A sum of squares for three coupled anharmonic coordinates

(a) A particle in three dimensions has H = −∇² + V with V = 4x⁴ + x²y²/2 + y⁴/4 + 4x²z + 9z² (ħ²/2m = 1). E₀ is its lowest energy. Enclose E₀ between a sum of squares and a Gaussian.
(b) As in (a), with V = 4x⁴ + 4x²y² + y⁴/4 + 4x²z + 9z².

Bounds are rounded outwards (lower ones down, upper ones up). Gaps and percentages come from the rounded numbers as printed.

(a) For any real vector field W, H = ΣAᵢ†Aᵢ + U with Aᵢ = ∂ᵢ + Wᵢ and U = V + div W − |W|². So E₀ ≥ min U.

W = (x, y, z) has div W = 3 and |W|² = x² + y² + z², so
  U = 4x⁴ + x²y²/2 + y⁴/4 + 4x²z − x² − y² + 8z² + 3
    = 4(x² + y²/16 + z/2 − 1/8)² + (15/64)(y² − 8z/15 − 2)² + 104z²/15 + 2
and E₀ ≥ 2.

W = (4x/3, 2y/3, 8z/3) has div W = 14/3 and |W|² = 16x²/9 + 4y²/9 + 64z²/9, so
  U = 4x⁴ + x²y²/2 + y⁴/4 + 4x²z − 16x²/9 − 4y²/9 + 17z²/9 + 14/3
    = 4(x² + y²/16 + z/2 − 2/9)² + (15/64)(y² − 8z/15 − 32/45)² + (37/45)(z + 16/37)² + 12578/2997
and E₀ ≥ 12578/2997 > 4.19.

W = (8x/5, 3y/5, 14z/5 + 1/5) has div W = 5 and |W|² = 64x²/25 + 9y²/25 + 196z²/25 + 28z/25 + 1/25, so
  U = 4x⁴ + x²y²/2 + y⁴/4 + 4x²z − 64x²/25 − 9y²/25 + 29z²/25 − 28z/25 + 124/25
    = 4(x² + y²/16 + z/2 − 8/25)² + (15/64)(y² − 8z/15 − 32/75)² + (7/75)(z + 2/7)² + 19688/4375
and E₀ ≥ 19688/4375 > 4.50.

W = (5x/3, 2y/3, 2x²/3 + 3z) has div W = 16/3 and |W|² = 4x⁴/9 + 4x²z + 25x²/9 + 4y²/9 + 9z², so
  U = 32x⁴/9 + x²y²/2 + y⁴/4 − 25x²/9 − 4y²/9 + 16/3
    = (32/9)(x² + 9y²/128 − 25/64)² + (119/512)(y² − 82/153)² + 6505/1377
and E₀ ≥ 6505/1377 > 4.72.

Upper bound. Let ψ² be Gaussian with variances (α, β, δ) and mean (0, 0, z₀), so that its kinetic energy is 1/(4α) + 1/(4β) + 1/(4δ). Here ⟨V⟩ = 12α² + αβ/2 + 3β²/4 + 4z₀α + 9z₀² + 9δ. With α = 1/5, β = 3/5, δ = 1/6 and z₀ = 0, E₀ ≤ (5/4 + 5/12 + 3/2) + (12/25 + 3/50 + 27/100 + 3/2) = 1643/300 < 5.48.

So 4.72 ≤ E₀ ≤ 5.48, a gap of 14% of the zero-point energy. Numerically (uncertified) E₀ ≈ 5.376. On the same scale the lower bounds 2.00, 4.19, 4.50 and 4.72 miss it by 63%, 22%, 16% and 12%, and the upper by 1.9%.

(b) W = (x, y, z) has div W = 3 and |W|² = x² + y² + z², so
  U = 4x⁴ + 4x²y² + y⁴/4 + 4x²z − x² − y² + 8z² + 3
    = 4(x² + y²/8 + z/2 − 1/4)² + (3/16)(y² − 4z/3 − 2)² + 3x²y² + x² + 20z²/3 + 2
and E₀ ≥ 2.

W = (5x/3, y, 8z/3) has div W = 16/3 and |W|² = 25x²/9 + y² + 64z²/9, so
  U = 4x⁴ + 4x²y² + y⁴/4 + 4x²z − 25x²/9 − y² + 17z²/9 + 16/3
    = 4(x² + y²/6 + z/2 − 25/72)² + (5/36)(y² − 12z/5 − 29/15)² + 8x²y²/3 + (4/45)(z + 9/16)² + 2479/576
and E₀ ≥ 2479/576 > 4.30.

W = (3x/2, 3y/4, 11z/4 + 1/8) has div W = 5 and |W|² = 9x²/4 + 9y²/16 + 121z²/16 + 11z/16 + 1/64, so
  U = 4x⁴ + 4x²y² + y⁴/4 + 4x²z − 9x²/4 − 9y²/16 + 23z²/16 − 11z/16 + 319/64
    = 4(x² + y²/8 + z/2 − 9/32)² + (3/16)(y² − 4z/3 − 3/4)² + 3x²y² + (5/48)(z + 3/10)² + 1457/320
and E₀ ≥ 1457/320 > 4.55.

W = (5x/3, 5y/6, 2x²/3 + 3z) has div W = 11/2 and |W|² = 4x⁴/9 + 4x²z + 25x²/9 + 25y²/36 + 9z², so
  U = 32x⁴/9 + 4x²y² + y⁴/4 − 25x²/9 − 25y²/36 + 11/2
    = (32/9)(x² + 15y²/64 − 25/64)² + (7/128)(y² − 25/63)² + 7x²y²/3 + 2806/567
and E₀ ≥ 2806/567 > 4.94.

Upper bound. Here ⟨V⟩ = 12α² + 4αβ + 3β²/4 + 4z₀α + 9z₀² + 9δ. With α = 1/5, β = 2/5, δ = 1/6 and z₀ = 0, E₀ ≤ (5/4 + 5/8 + 3/2) + (12/25 + 8/25 + 3/25 + 3/2) = 1159/200 < 5.80.

So 4.94 ≤ E₀ ≤ 5.80, a gap of 15% of the zero-point energy. Numerically (uncertified) E₀ ≈ 5.716. On the same scale the lower bounds 2.00, 4.30, 4.55 and 4.94 miss it by 65%, 25%, 20% and 14%, and the upper by 1.5%.